Weighted clusters for the spin-1/2 ring-exchange model on the simplex-decorated diamond lattice, J = (1, 1), K = 1

Spins 1/2 sit on the infinite diamond lattice with every site replaced by a fully connected group of sites, one for each of its bonds. Its 3D cell has eight sites (A1 to A8), and A4(1,0,0) is A4 shifted by (1,0,0) cells. Each cell's 16 bonds form two symmetry classes:
class 1, J₁ = 1: A1–A2, A1–A6, A1–A8, A2–A6, A2–A8, A3–A4, A3–A5, A3–A7, A4–A5, A4–A7, A5–A7, A6–A8 (making tetrahedra)
class 2, J₂ = 1: A1–A3, A2–A4(1,0,0), A5–A8(0,0,1), A6–A7(0,1,0) (making dimers)
H = Σ J Sᵢ·Sⱼ + K Σ R counts each bond once, with K = 1 and ħ = 1. Each cell has a term R on the rings A1–A2–A6–A8, A1–A2–A8–A6, A1–A6–A2–A8, A3–A4–A5–A7, A3–A4–A7–A5 and A3–A5–A4–A7. It is the cyclic permutation of the four spins plus its inverse. Bound the ground-state energy per site, e.

Bounds are rounded outwards (lower ones down, upper ones up). Unless stated otherwise, gaps and percentages come from the printed numbers.

Let c₁, c₂ be the means of ⟨S·S⟩ over each class and r that of ⟨R⟩ over the rings. Then e = 1.5 c₁ + 0.5 c₂ + 0.75 r. One bond has S·S = −3/4, 1/4 at total spin 0, 1, with levels −0.75, 0.25. R lies between −2 and 2. Term by term, e ≥ −2 × 0.75 − (3/4) × 2 = −3.0000.

Any state bounds e from above. These repeat a unit along the given cell vectors, perhaps with commuting or disjoint gates on top, so that interval arithmetic can evaluate them on the infinite lattice.
optimized unit | repeated by | e ≤
eight unentangled spins | (1,0,0) (0,1,0) (0,0,1) | −0.4166
one 16-site cluster | (1,0,0) (1,−1,1) (0,1,1) | −0.7513
one 8-site cluster joined by two 4-site gates | (1,0,0) (0,1,0) (0,0,1) | −0.7737

For Anderson's cluster bound, spread one cell's total couplings, 12 for c₁, 4 for c₂ and 6 for r, over the matching terms in a cluster, to make an operator W. Averaged over its symmetry copies, ⟨W⟩ = 8e in the ground state, so e ≥ λ/8 for its lowest eigenvalue λ. The weights can be tuned, and other terms added with weights that cancel over equivalent places, since neither changes that average. These are six of 40 clusters tried with tuned weights, each the best trade-off of bound and simplicity in its size range, except V, picked as a weaker contrast:
I, A1 with its four neighbours: A1, A3, A2, A6, A8
II, A1 with its four neighbours and four further sites: A1, A3, A2, A6, A8, A4, A5, A7, A4(1,0,0)
III, A1 with its four neighbours and six further sites: A1, A3, A2, A6, A8, A4, A5, A7, A4(1,0,0), A5(0,0,−1), A7(0,1,0)
IV, A1 with its four neighbours and seven further sites: A1, A3, A2, A6, A8, A4, A5, A7, A4(1,0,0), A5(0,0,−1), A7(0,1,0), A2(−1,0,0)
V, a class-2 bond with its six neighbours and four further sites: A1, A3, A2, A6, A8, A4, A5, A7, A5(0,0,−1), A7(0,1,0), A6(0,−1,0), A8(0,0,1)
VI, a class-1 bond with its four neighbours and eight further sites: A1, A2, A6, A8, A3, A4(1,0,0), A5(0,0,−1), A7(0,1,0), A4, A3(1,0,0), A5, A7, A5(1,0,0), A7(1,0,0)

The table has certified lower bounds on e, with the number of free weights in brackets. The gap is from a row's best bound to the best trial state's energy, relative to 0.9612, that state's depth below the infinite-temperature energy 0.1875.
cluster | sites | bonds by class | equal weights | tuned weights | added pair terms | added four-site terms | gap | seconds
I | 5 | 6+1 | −0.9558 | −0.8818 (1) | none free | none free | 11% | <0.1
II | 9 | 12+2 | −0.9520 | −0.8637 (9) | −0.8605 (17) | −0.8466 (113) | 7.6% | 2
III | 11 | 12+4 | −0.8900 | −0.8548 (5) | −0.8465 (9) | −0.8388 (53) | 6.8% | 5
IV | 12 | 12+5 | −0.8983 | −0.8547 (11) | −0.8463 (33) | not run | 7.6% | 1
V | 12 | 12+5 | −0.8947 | −0.8574 (4) | −0.8497 (12) | not run | 7.9% | 0.5
VI | 14 | 18+4 | −0.8942 | −0.8438 (8) | −0.8408 (21) | not run | 7.0% | 3
On III, tuned weights close 30% of the gap from −0.8900, added pair terms 7.1% and added four-site terms 6.6%. The 11 sites of III beat the 12 of V by 0.0109.

Number the sites of VI from 1 to 14. Each row's terms share its weight evenly.
for | terms | equal weight | mean in a ground state of that W | tuned weight
c₁ | 1–2 | 2/3 | −0.167 | 1.393
c₁ | 1–3, 1–4, 2–3, 2–4 | 8/3 | −0.099 | 4.701
c₁ | 3–4 | 2/3 | −0.083 | 0.885
c₁ | 5–9, 6–10 | 4/3 | 0.059 | 1.212
c₁ | 5–11, 5–12, 6–13, 6–14 | 8/3 | 0.059 | 2.424
c₁ | 9–11, 9–12, 10–13, 10–14 | 8/3 | −0.250 | 0.923
c₁ | 11–12, 13–14 | 4/3 | −0.250 | 0.462
c₂ | 1–5, 2–6 | 2 | −0.585 | 3.298
c₂ | 3–8, 4–7 | 2 | −0.653 | 0.702
r | 1–2–3–4, 1–2–4–3, 1–3–2–4 | 2 | −0.504 | 3.509
r | 5–9–11–12, 5–9–12–11, 5–11–9–12, 10–6–13–14, 10–6–14–13, 10–13–6–14 | 4 | −0.619 | 2.491
Equal weights let c₁ be −0.250 on 11–12 but 0.059 on the equivalent 5–11. Tuning gives these two terms the weights 0.23 and 0.61, and both means become −0.104 in a mixture of the tuned W's lowest states. For total Sᶻ = 0, 1, 2, 3, 4, W's lowest levels are −6.7502, −6.7502, −6.7497, −6.4833, −6.1769, and no other sector goes below the least of them. With these rounded weights, interval Cholesky factorization proves W ≥ −6.7502, so e ≥ −0.8438.

That optimum still tells apart operators that the lattice makes equivalent. Added terms equalize the sets (a) and (b) in turn, each the best of up to four tried, using seven of the 13 further free weights.
set | added terms | mean just before its turn | weight
(a) | S·S on 5–6 | −0.039 | 0.43
(a) | S·S on 5–7, 5–8, 6–7, 6–8 | −0.048 | 0
(a) | S·S on 7–8 | −0.104 | −0.43
(b) | S·S on 1–6, 2–5 | 0.041 | 0.59
(b) | S·S on 1–7, 1–8, 2–7, 2–8 | 0.041 | −0.05
(b) | S·S on 1–9, 2–10 | 0.035 | 0.15
(b) | S·S on 1–11, 1–12, 2–13, 2–14 | 0.035 | 0.3
(b) | S·S on 3–5, 3–6, 4–5, 4–6 | 0.028 | −0.29
(b) | S·S on 3–7, 4–8 | 0.013 | −0.7
The eleven earlier weights are now 1.43, 4.43, 0.84, 1.31, 2.63, 0.91, 0.45, 3.29, 0.71, 3.58, 2.42. With this rounding, W ≥ −6.7292, so e ≥ −0.8412, a gain of 0.0026. With unrounded weights, the two steps bring 54% and 46% of the gain. The table's −0.8408 comes from a separate certificate, with all 21 free weights tuned to seven decimals.

The best lower bound is the table's entry for III with added four-site terms, whose certificate isn't printed. So −0.8388 ≤ e ≤ −0.7737, which is 0.3571 to 0.4222 below the unentangled state's −0.4166. Diagonalizing 16 sites with periods (1,0,0) (1,−1,1) (0,1,1) gives an uncertified −0.8379.
uncertified mean | optimum of cluster III | best trial state | difference × coefficient in e
c₁ | −0.1037 | −0.1033 | 0.0006
c₂ | −0.5157 | −0.3710 | 0.0724
r | −0.5672 | −0.5777 | −0.0079
The last column adds up to 0.0651, which is cluster III's gap.

Retuning cluster IV, without added terms, at other values of K gives these bounds, beside its uncertified means:
K | e ≥ | c₁ | c₂ | r
0.25 | −0.5711 | −0.14 | −0.58 | −0.40
0.5 | −0.6545 | −0.12 | −0.58 | −0.48
0.75 | −0.7505 | −0.11 | −0.56 | −0.54
1.25 | −0.9645 | −0.10 | −0.51 | −0.60
1.5 | −1.0781 | −0.09 | −0.49 | −0.61
2 | −1.3130 | −0.09 | −0.45 | −0.64
Used as a trial state at another K, the original ground state has energy e + (0.75 r)(K − 1), which can't be below that row's bound. Since e ≤ −0.7737, K = 2 gives r ≥ (−1.3130 + 0.7737)/0.75 ≥ −0.720 and K = 0.25 gives r ≤ (−0.5711 + 0.7737)/(−0.5625) ≤ −0.360.